A Schur complement for atoms coupled to cavities on a star with three arms

The bonds ⟨ij⟩ are 1–2, 1–3, 1–4. N bosonic excitations hop by −Σ t(bᵢ†bⱼ + bⱼ†bᵢ). On sites 2, 3 and 4 a two-level atom holds at most one, at energy δ, and elsewhere a cavity holds any number, at energy 0. Enclose the lowest eigenvalue E₀ for
  (a) N = 4; t = 1; δ = −3
  (b) N = 4; t = 1; δ = 2
  (c) N = 4; t = 3; δ = −8
  (d) N = 4; t = 1; δ = −8

Bounds, including intermediate ones, are rounded outwards (lower ones down, upper ones up). Percentages come from the rounded numbers as printed.

(a) Use the symmetric wavefunction ψ of the N positions, labelled by the sites' occupations. A hop from a site with n bosons then carries a factor n. No off-diagonal element is positive, so by Perron–Frobenius some ground state is nonnegative and has every symmetry. Up to the site permutations (2 3 4) and (2 3), the amplitudes (with their weights) are ψ₁ on 4000 (1), ψ₂ on 3100 (12), ψ₃ on 2110 (36), ψ₄ on 1111 (24). The weight w counts the configurations that share an amplitude, times N!/Π nᵢ!. H is symmetric for the squared norm Σ wψ², and ⟨H⟩ = Σ wψ(Hψ)/Σ wψ². On the amplitudes, H acts as
  (Hψ)₁ = −12ψ₂
  (Hψ)₂ = −ψ₁ − 3ψ₂ − 6ψ₃
  (Hψ)₃ = −2ψ₂ − 6ψ₃ − 2ψ₄
  (Hψ)₄ = −3ψ₃ − 9ψ₄

Single out ψ₄, which has the lowest diagonal entry. Call its index a, and write Hₐₖ for the coefficient of ψₖ in (Hψ)ₐ. The block Q of the other amplitudes has no positive off-diagonal element. So for any positive vector u, it exceeds the diagonal matrix of the ratios dₖ = (Qu)ₖ/uₖ by a sum of squares. Eliminating those amplitudes then proves H ≥ E, if E is below every dₖ and Σₖ HₐₖHₖₐ/(dₖ − E) ≤ Hₐₐ − E. With u = (3, 2, 2) the ratios are −8, −21/2, −8, and E = −11 passes:
  6/(−8 + 11) ≤ 2.0000 ≤ −9 + 11 = 2.

With u = (9, 8, 9) the ratios are −32/3, −87/8, −70/9, and E = −10.92 passes:
  6/(−70/9 + 10.92) ≤ 1.9095 ≤ −9 + 10.92 = 1.92.

For an upper bound, ψ = (7, 6, 7, 11) has Hψ = (−72, −67, −76, −120) and ⟨H⟩ = (−504 − 4824 − 19152 − 31680)/(49 + 432 + 1764 + 2904) ≤ −10.9069. Second-order perturbation theory, Hₐₐ − Σₖ HₐₖHₖₐ/(Hₖₖ − Hₐₐ), gives −9 − 2 = −11, provably too low.

Hence −10.92 ≤ E₀ ≤ −10.9069, a gap of 0.69% of the trial energy's depth below the best unsymmetrized configuration (at −9). Numerically (uncertified) E₀ ≈ −10.9078, so the lower bound has 93% of the slack.

(b) Now
  (Hψ)₁ = −12ψ₂
  (Hψ)₂ = −ψ₁ + 2ψ₂ − 6ψ₃
  (Hψ)₃ = −2ψ₂ + 4ψ₃ − 2ψ₄
  (Hψ)₄ = −3ψ₃ + 6ψ₄

Single out ψ₁. With u = (2, 1, 1) the ratios are −1, −2, 3, and E = −4.06 passes:
  12/(−1 + 4.06) ≤ 3.9216 ≤ 4.06.

With u = (10, 3, 1) the ratios are 1/5, −10/3, −3, and E = −3.37 passes:
  12/(1/5 + 3.37) ≤ 3.3614 ≤ 3.37.

For an upper bound, ψ = (25, 7, 2, 1) has Hψ = (−84, −23, −8, 0) and ⟨H⟩ = (−2100 − 1932 − 576)/(625 + 588 + 144 + 24) = −4608/1381 ≤ −3.3367. Second-order perturbation theory gives −6, provably too low.

Hence −3.37 ≤ E₀ ≤ −3.3367, a gap of 1.0% of the trial energy's depth below the best unsymmetrized configuration (at 0). Numerically E₀ ≈ −3.3589, so the upper bound has 67% of the slack.

(c) Now
  (Hψ)₁ = −36ψ₂
  (Hψ)₂ = −3ψ₁ − 8ψ₂ − 18ψ₃
  (Hψ)₃ = −6ψ₂ − 16ψ₃ − 6ψ₄
  (Hψ)₄ = −9ψ₃ − 24ψ₄

Single out ψ₄. With u = (6, 5, 5) the ratios are −30, −148/5, −22, and E = −30.42 passes:
  54/(−22 + 30.42) ≤ 6.4134 ≤ −24 + 30.42 = 6.42.

For an upper bound, ψ = (6, 5, 5, 7) has Hψ = (−180, −148, −152, −213) and ⟨H⟩ = (−1080 − 8880 − 27360 − 35784)/(36 + 300 + 900 + 1176) = −6092/201 ≤ −30.3084. Second-order perturbation theory gives −24 − 27/4 = −30.75, provably too low.

Hence −30.42 ≤ E₀ ≤ −30.3084, a gap of 1.8% of the trial energy's depth below the best unsymmetrized configuration (at −24). Numerically E₀ ≈ −30.3133, so the lower bound has 96% of the slack.

(d) Now
  (Hψ)₁ = −12ψ₂
  (Hψ)₂ = −ψ₁ − 8ψ₂ − 6ψ₃
  (Hψ)₃ = −2ψ₂ − 16ψ₃ − 2ψ₄
  (Hψ)₄ = −3ψ₃ − 24ψ₄

Single out ψ₄. With u = (1, …, 1) the ratios are −12, −15, −18, and E = −24.88 passes:
  6/(−18 + 24.88) ≤ 0.8721 ≤ −24 + 24.88 = 0.88.

With u = (1, 2, 3) the ratios are −24, −35/2, −52/3, and E = −24.81 passes:
  6/(−52/3 + 24.81) ≤ 0.8025 ≤ −24 + 24.81 = 0.81.

For an upper bound, ψ = (1, 2, 5, 20) has Hψ = (−24, −47, −124, −495) and ⟨H⟩ = (−24 − 1128 − 22320 − 237600)/(1 + 48 + 900 + 9600) ≤ −24.7485. Second-order perturbation theory gives −24 − 3/4 = −24.75, within the bounds.

Hence −24.81 ≤ E₀ ≤ −24.7485, a gap of 8.2% of the trial energy's depth below the best unsymmetrized configuration (at −24). Numerically E₀ ≈ −24.7490, so the lower bound has over 99% of the slack.